BC₃²²⁺ as an irregular cluster: a lower bound from the local energy, built term by term

An electron moves around these fixed nuclei, with positions (x, y, z) in bohr:
  1: charge 5 at (−0.2, 0.03, 0.03)
  2: charge 6 at (−0.02, 0.06, −0.06)
  3: charge 6 at (0.13, 0.08, 0.03)
  4: charge 6 at (0.02, −0.17, 0)
E is the ground-state energy. In atomic units, without the constant repulsion between the nuclei, H = −∇²/2 + V, where V is the sum over the nuclei of −(charge)/(distance from the nucleus). Write Δ for ∇².
A variational calculation with many Gaussians gives E ≈ −98.7 (computed). The task is to prove a lower bound without a basis set.

Terms that are alike share a coefficient, and are written as sums:
  Σ is over all the nuclei
  Σ_A is over nucleus 1
  Σ_B is over nucleus 2
  Σ_C is over nucleus 3
  Σ_D is over nucleus 4
  Σ_K is over the pair (1, 2), 0.20 apart
  Σ_L is over the pair (2, 3), 0.18 apart
  Σ_M is over the pair (2, 4), 0.24 apart
  Σ_N is over the pair (3, 4), 0.27 apart
  Σ_O is over the pair (1, 4), 0.30 apart
  Σ_U is over the triple (1, 2, 4)
Inside a sum, a, b and d are the electron's distances from the first, second and third nucleus. So |∇a| = 1 and Δa = 2/a, and c = ∇a·∇b is the cosine of the angle between the directions to the two nuclei. Also r² = x² + y² + z².

The local energy of φ = exp(−S) is
  W = Hφ/φ = V + ΔS/2 − |∇S|²/2.
For any state ψ, integration by parts gives ⟨ψ|H − W|ψ⟩ = ∫|∇ψ − ψ∇φ/φ|²/2 ≥ 0, so E ≥ inf W (Barta's inequality). Here S must be finite inside the region. It may have cusps, but no kink across a surface, which would add a delta function to W. W is concave in the coefficients of S, so optimizing them is a convex problem with one constraint for each configuration, and only a few constraints are active. Adding a multiple of f to S changes W at the rate Δf/2 − ∇S·∇f. It can raise the best bound by at most its coefficient times the sum of these rates, weighted by the active constraints' Lagrange multipliers. Limits are for ε → 0⁺. Where W diverges, the constraint is that its leading coefficient is not negative, and the rates are those of that coefficient. The rates use the printed coefficients. Multipliers and optimized values are only computed. The multipliers add up to 1, apart from those where W diverges, and negligible ones are left out. “Proved” means that W ≥ the bound was verified for all configurations by interval arithmetic on boxes, with 1/r as a coordinate far away, and with each pole bounded through its coefficient. Proved bounds are rounded down, and the gaps and their percentages come from the bounds and E as printed.

Start with S = α Σ_A(a) + β Σ_B(a) + γ Σ_C(a) + δ Σ_D(a), a product of orbitals on all the nuclei. W's poles at the nuclei must not be negative, so α ≥ 5, β ≥ 6, γ ≥ 6 and δ ≥ 6. But far away all the ∇a are parallel, so |∇S|² tends to at least 529, and the best bound is only −529/2. S needs each cusp only near its own nucleus.

Each new term comes from a scan of simple ones, with additive constants sized from the variational calculation. Every candidate in turn is added, with all the coefficients roughly optimized, and one is picked by how close its bound comes to the computed E, with a penalty for a long formula. The other candidates shown are sampled afterwards, favouring those that gain, but leaving out any that beat it or nearly tie. Pairs of the candidates shown are tried too, though some may be skipped. A pair is kept only if it looks clearly better than those tried that include the term picked and have no tiny coefficient. The search also tries dropping a term that it added earlier, or changing any additive constant in it. These tries are reported only when they are adopted.

Round 1. About 430 candidates are tried for a term ηf, including these:
  f = Σ_O((a − b)³), Δf = Σ_O(−6a²/b + 30a + 6b²/a − 30b − 12ac + 12bc).
  f = Σ_K((a − b)²/(a + b)²), Δf = Σ_K(4(a − b)/(a(a + b)²) − 4(a − b)/(b(a + b)²) + 4(1 − c)/(a + b)² − 4(a − b)²/(a(a + b)³) − 4(a − b)²/(b(a + b)³) + 12(1 + c)(a − b)²/(a + b)⁴).
  f = Σ_U(1/(a + b + d)).
  f = Σ_N(1/(a² + b²)), Δf = Σ_N(−12/(a² + b²)² + 8a²/(a² + b²)³ + 8b²/(a² + b²)³ + 16abc/(a² + b²)³).
  f = ln(Σ(exp(−8a))), for which, with m for the sum, ∇m = Σ((−8 exp(−8a))∇a), Δm = Σ((64 − 16/a) exp(−8a)) and Δf = Δm/m − |∇m|²/m².
  f = Σ_L(b/(0.05 + a)), Δf = Σ_L(2/(b(0.05 + a)) − 2b/(a(0.05 + a)²) − 2c/(0.05 + a)² + 2b/(0.05 + a)³).
  f = y²/(0.02 + r²), Δf = 2/(0.02 + r²) − 14y²/(0.02 + r²)² + 8r²y²/(0.02 + r²)³.
With all the coefficients optimized again:
  f | best η | bound
  Σ_O((a − b)³) | no gain (meaning under about 1% of what is left to gain)
  Σ_K((a − b)²/(a + b)²) | −0.39 | −183
  Σ_U(1/(a + b + d)) | −0.38 | −228
  Σ_N(1/(a² + b²)) | no gain
  ln(Σ(exp(−8a))) | −0.87 | −103
  Σ_L(b/(0.05 + a)) | −0.19 | −185
  y²/(0.02 + r²) | no gain
Keep ln(Σ(exp(−8a))), so that S = α Σ_A(a) + β Σ_B(a) + γ Σ_C(a) + δ Σ_D(a) + η ln(Σ(exp(−8a))).
With η = −0.87, δ = 0.96, γ = 1.35, β = 2.1 and α = 0.8, E ≥ −103 is proved, which leaves a gap of 4.3 to the computed E.
At the optimum, the active constraints are:
  (1) (0.01, −0.01, 0.09), 0.16 from nucleus 3: multiplier 0.45
  (2) (−0.036, 0.132, −0.092), 0.080 from nucleus 2: multiplier 0.42
  (3) (0.022, −0.206, 0.004), 0.036 from nucleus 4: multiplier 0.08
  (4) (0.08, 0, −0.11), 0.13 from nucleus 2: multiplier 0.04
  (5) (0.17, 0.1, 0.04), 0.046 from nucleus 3: multiplier 0.01

Round 2. About 360 candidates are tried for a term ζf, including these:
  f = Σ_C(1/(0.05 + a²)), Δf = Σ_C(8a²/(0.05 + a²)³ − 6/(0.05 + a²)²).
  f = √(0.05 + r²), Δf = 3/√(0.05 + r²) − r²/((0.05 + r²)√(0.05 + r²)).
  f = ln(Σ_A(exp(−3a)) + Σ_B(exp(−3a)) + Σ_C(exp(−3a)) + 0.2 Σ_D(exp(−3a))).
  f = Σ_L(ln(a + b)), Δf = Σ_L(2/(a(a + b)) + 2/(b(a + b)) − 2(1 + c)/(a + b)²).
With all the coefficients optimized again:
  f | rates at (1), (2), (3), (4), (5) | weighted sum | best ζ | bound
  Σ_C(1/(0.05 + a²)) | −91, 200, 290, 28, −650 | 61 | 0.0034 | −102.8
  √(0.05 + r²) | 3.3, −1.3, −3.7, 0.94, −3.5 | 0.65 | 3.4 | −101.9
  ln(Σ_A(exp(−3a)) + Σ_B(exp(−3a)) + Σ_C(exp(−3a)) + 0.2 Σ_D(exp(−3a))) | −1.9, 2.0, 13, 3.1, −3.6 | 1.1 | 0.072 | −102.8
  Σ_L(ln(a + b)) | −6.9, −18, −31, −11, −14 | −14 | −0.066 | −102.2
Keep √(0.05 + r²), so that S = α Σ_A(a) + β Σ_B(a) + γ Σ_C(a) + δ Σ_D(a) + η ln(Σ(exp(−8a))) + ζ√(0.05 + r²).
With ζ = 3, η = −0.995, δ = 0.1, γ = 0.43, β = 1.3 and α = 0.04, E ≥ −102 is proved, which leaves a gap of 3.3.
At the optimum, the active constraints are:
  (1) (0.017, 0.155, −0.028), 0.11 from nucleus 2: multiplier 0.56
  (2) (−0.106, −0.096, −0.067), 0.16 from nucleus 4: multiplier 0.36
  (3) (0.14, −0.05, 0), 0.13 from nucleus 3: multiplier 0.08
  (4) (0.02 + ε, −0.17, 0), on nucleus 4: εW → δ − 5.93η − 6 (to three digits), multiplier 1.8

Round 3. About 360 candidates are tried for a term κf, including these:
  f = ln(0.5 Σ_A(exp(−6a)) + Σ_B(exp(−6a)) + Σ_C(exp(−6a)) + Σ_D(exp(−6a))).
  f = Σ_M((a − b)⁴), Δf = Σ_M(8(a − b)³/a − 8(a − b)³/b + 24(1 − c)(a − b)²).
  f = Σ_N(b/(0.5 + a)), Δf = Σ_N(2/(b(0.5 + a)) − 2b/(a(0.5 + a)²) − 2c/(0.5 + a)² + 2b/(0.5 + a)³).
  f = ln(0.2 Σ_A(exp(−8a)) + Σ_B(exp(−8a)) + Σ_C(exp(−8a)) + Σ_D(exp(−8a))).
  f = Σ_N(b/(0.2 + a)), Δf = Σ_N(2/(b(0.2 + a)) − 2b/(a(0.2 + a)²) − 2c/(0.2 + a)² + 2b/(0.2 + a)³).
  f = y/(0.05 + r²)², Δf = 24r²y/(0.05 + r²)⁴ − 20y/(0.05 + r²)³.
One more from the sample is left out, because its weighted sum of rates is unreliable.
With all the coefficients optimized again:
  f | rates at (1), (2), (3), (4) | weighted sum | best κ | bound
  ln(0.5 Σ_A(exp(−6a)) + Σ_B(exp(−6a)) + Σ_C(exp(−6a)) + Σ_D(exp(−6a))) | 4.1, 7.8, 2.7, −4.0 | −1.9 | −1.2 | −100.8
  Σ_M((a − b)⁴) | −0.22, 0.0036, 0.010, −0.056 | −0.22 | −1.7 | −101.7
  Σ_N(b/(0.5 + a)) | −11, 4.8, 7.5, 1.3 | −1.5 | −0.080 | −101.8
  ln(0.2 Σ_A(exp(−8a)) + Σ_B(exp(−8a)) + Σ_C(exp(−8a)) + Σ_D(exp(−8a))) | 5.3, 13, 6.8, −6.3 | −3.1 | −0.32 | −101.4
  Σ_N(b/(0.2 + a)) | −20, 8.7, 18, 2.1 | −2.8 | −0.019 | −101.8
  y/(0.05 + r²)² | −1700, 1100, 1000, 0 | −480 | −0.00014 | −101.9
Keep ln(0.5 Σ_A(exp(−6a)) + Σ_B(exp(−6a)) + Σ_C(exp(−6a)) + Σ_D(exp(−6a))), so that S = α Σ_A(a) + β Σ_B(a) + γ Σ_C(a) + δ Σ_D(a) + η ln(Σ(exp(−8a))) + ζ√(0.05 + r²) + κ ln(0.5 Σ_A(exp(−6a)) + Σ_B(exp(−6a)) + Σ_C(exp(−6a)) + Σ_D(exp(−6a))).
With κ = −1.2, ζ = 4, η = −0.32, δ = −0.66, γ = −0.27, β = 0.3 and α = −0.04, E ≥ −100.9 is proved, which leaves a gap of 2.2.
At the optimum, the active constraints are:
  (1) (−0.14, −0.04, −0.11), 0.16 from nucleus 2: multiplier 0.66
  (2) (0.07, 0.04, −0.08), 0.094 from nucleus 2: multiplier 0.32
  (3) (0.139, 0.081, 0.03), 0.0091 from nucleus 3: multiplier 0.02
  (4) (0.02 + ε, −0.17, 0), on nucleus 4: εW → δ − 5.93η − 3.97κ − 6 (to three digits), multiplier 0.1

Round 4. About 330 candidates are tried for a term νf, including these:
  f = ln(Σ_A(exp(−12a)) + Σ_B(exp(−12a)) + Σ_C(exp(−12a)) + 1.5 Σ_D(exp(−12a))).
  f = Σ_N(ln(0.02 + ab)), Δf = Σ_N(2a/(b(0.02 + ab)) + 2b/(a(0.02 + ab)) + 2c/(0.02 + ab) − a²/(0.02 + ab)² − b²/(0.02 + ab)² − 2abc/(0.02 + ab)²).
  f = Σ_O(ln(a² + b²)), Δf = Σ_O(12/(a² + b²) − 4a²/(a² + b²)² − 4b²/(a² + b²)² − 8abc/(a² + b²)²).
  f = Σ_N(1/(a² + b²)).
  f = ln(10 Σ_A(exp(−8a)) + Σ_B(exp(−8a)) + Σ_C(exp(−8a)) + Σ_D(exp(−8a))).
  f = Σ_M((a − b)²/(a + b)²), Δf = Σ_M(4(a − b)/(a(a + b)²) − 4(a − b)/(b(a + b)²) + 4(1 − c)/(a + b)² − 4(a − b)²/(a(a + b)³) − 4(a − b)²/(b(a + b)³) + 12(1 + c)(a − b)²/(a + b)⁴).
With all the coefficients optimized again:
  f | rates at (1), (2), (3), (4) | weighted sum | best ν | bound
  ln(Σ_A(exp(−12a)) + Σ_B(exp(−12a)) + Σ_C(exp(−12a)) + 1.5 Σ_D(exp(−12a))) | 46, −3.5, −980, −11 | 8.5 | 0.15 | −99.91
  Σ_N(ln(0.02 + ab)) | −24, 14, 1200, 14 | 14 | 0.025 | −100.64
  Σ_O(ln(a² + b²)) | 4.6, −12, −43, 0 | −1.7 | no gain
  Σ_N(1/(a² + b²)) | 320, −92, 360, 0 | 190 | 0.00018 | −100.76
  ln(10 Σ_A(exp(−8a)) + Σ_B(exp(−8a)) + Σ_C(exp(−8a)) + Σ_D(exp(−8a))) | −1.7, 7.9, −360, −3.7 | −6.2 | −0.15 | −100.22
  Σ_M((a − b)²/(a + b)²) | 12, 13, 9.0, −17 | 11 | 0.016 | −100.70
Keep ln(Σ_A(exp(−12a)) + Σ_B(exp(−12a)) + Σ_C(exp(−12a)) + 1.5 Σ_D(exp(−12a))), so that S = α Σ_A(a) + β Σ_B(a) + γ Σ_C(a) + δ Σ_D(a) + η ln(Σ(exp(−8a))) + ζ√(0.05 + r²) + κ ln(0.5 Σ_A(exp(−6a)) + Σ_B(exp(−6a)) + Σ_C(exp(−6a)) + Σ_D(exp(−6a))) + ν ln(Σ_A(exp(−12a)) + Σ_B(exp(−12a)) + Σ_C(exp(−12a)) + 1.5 Σ_D(exp(−12a))).
With ν = 0.15, κ = −1.3, ζ = 4.7, η = −0.63, δ = −1.1, γ = −0.86, β = −0.127 and α = −0.54, E ≥ −99.97 is proved, which leaves a gap of 1.3.
At the optimum, the active constraints with the largest multipliers are:
  (1) (−0.12, −0.01, −0.15), 0.15 from nucleus 2: multiplier 0.35
  (2) (−0.035, 0.133, −0.046), 0.076 from nucleus 2: multiplier 0.18
  (3) (0.08, −0.1, −0.01), 0.093 from nucleus 4: multiplier 0.14
  (4) (0.14, 0.04, 0.01), 0.046 from nucleus 3: multiplier 0.13

Round 5. About 320 candidates are tried for a term τf, including these:
  f = Σ_B(ln(0.2 + a)), Δf = Σ_B(2/(a(0.2 + a)) − 1/(0.2 + a)²).
  f = Σ_B(√(0.05 + a²)), Δf = Σ_B(3/√(0.05 + a²) − a²/((0.05 + a²)√(0.05 + a²))).
  f = 1/Σ(a), for which, with m for the sum, ∇m = Σ((1)∇a), Δm = Σ(2/a) and Δf = 2|∇m|²/m³ − Δm/m².
  f = z/(0.05 + r²), Δf = 8r²z/(0.05 + r²)³ − 10z/(0.05 + r²)².
  f = z²/(1/200 + r²), Δf = 2/(1/200 + r²) − 14z²/(1/200 + r²)² + 8r²z²/(1/200 + r²)³.
With all the coefficients optimized again:
  f | best τ | bound
  Σ_B(ln(0.2 + a)) | −0.11 | −99.71
  Σ_B(√(0.05 + a²)) | 0.34 | −99.74
  1/Σ(a) | 0.021 | −99.76
  z/(0.05 + r²) | 0.0069 | −99.75
  z²/(1/200 + r²) | no gain
Keep Σ_B(ln(0.2 + a)), so that S = α Σ_A(a) + β Σ_B(a) + γ Σ_C(a) + δ Σ_D(a) + η ln(Σ(exp(−8a))) + ζ√(0.05 + r²) + κ ln(0.5 Σ_A(exp(−6a)) + Σ_B(exp(−6a)) + Σ_C(exp(−6a)) + Σ_D(exp(−6a))) + ν ln(Σ_A(exp(−12a)) + Σ_B(exp(−12a)) + Σ_C(exp(−12a)) + 1.5 Σ_D(exp(−12a))) + τ Σ_B(ln(0.2 + a)).
With τ = −0.1, ν = 0.14, κ = −1.2, ζ = 4, η = −0.64, δ = −0.85, γ = −0.64, β = 0.5 and α = −0.415, E ≥ −99.76 is proved, which leaves a gap of 1.1.

So far, S = −0.415 Σ_A(a) + 0.5 Σ_B(a) − 0.64 Σ_C(a) − 0.85 Σ_D(a) − 0.64 ln(Σ(exp(−8a))) + 4√(0.05 + r²) − 1.2 ln(0.5 Σ_A(exp(−6a)) + Σ_B(exp(−6a)) + Σ_C(exp(−6a)) + Σ_D(exp(−6a))) + 0.14 ln(Σ_A(exp(−12a)) + Σ_B(exp(−12a)) + Σ_C(exp(−12a)) + 1.5 Σ_D(exp(−12a))) − 0.1 Σ_B(ln(0.2 + a))
gives E ≥ −99.76. The gap is 1.1% of the binding energy, −E.

The search went further. Those steps are left out, as each gained little or was not proved, but they did lead to a better bound. The best one proved is E ≥ −99.65, which leaves a gap of 0.95, and comes from
  S = −0.38 Σ_A(a) + 0.46 Σ_B(a) − 0.606 Σ_C(a) − 0.88 Σ_D(a) − 0.563 ln(Σ(exp(−8a))) + 4√(0.05 + r²) − 1.26 ln(0.5 Σ_A(exp(−6a)) + Σ_B(exp(−6a)) + Σ_C(exp(−6a)) + Σ_D(exp(−6a))) + 0.125 ln(Σ_A(exp(−12a)) + Σ_B(exp(−12a)) + Σ_C(exp(−12a)) + 1.5 Σ_D(exp(−12a))) − 0.08 Σ_B(ln(0.2 + a)) − 0.02x²/(0.05 + r²).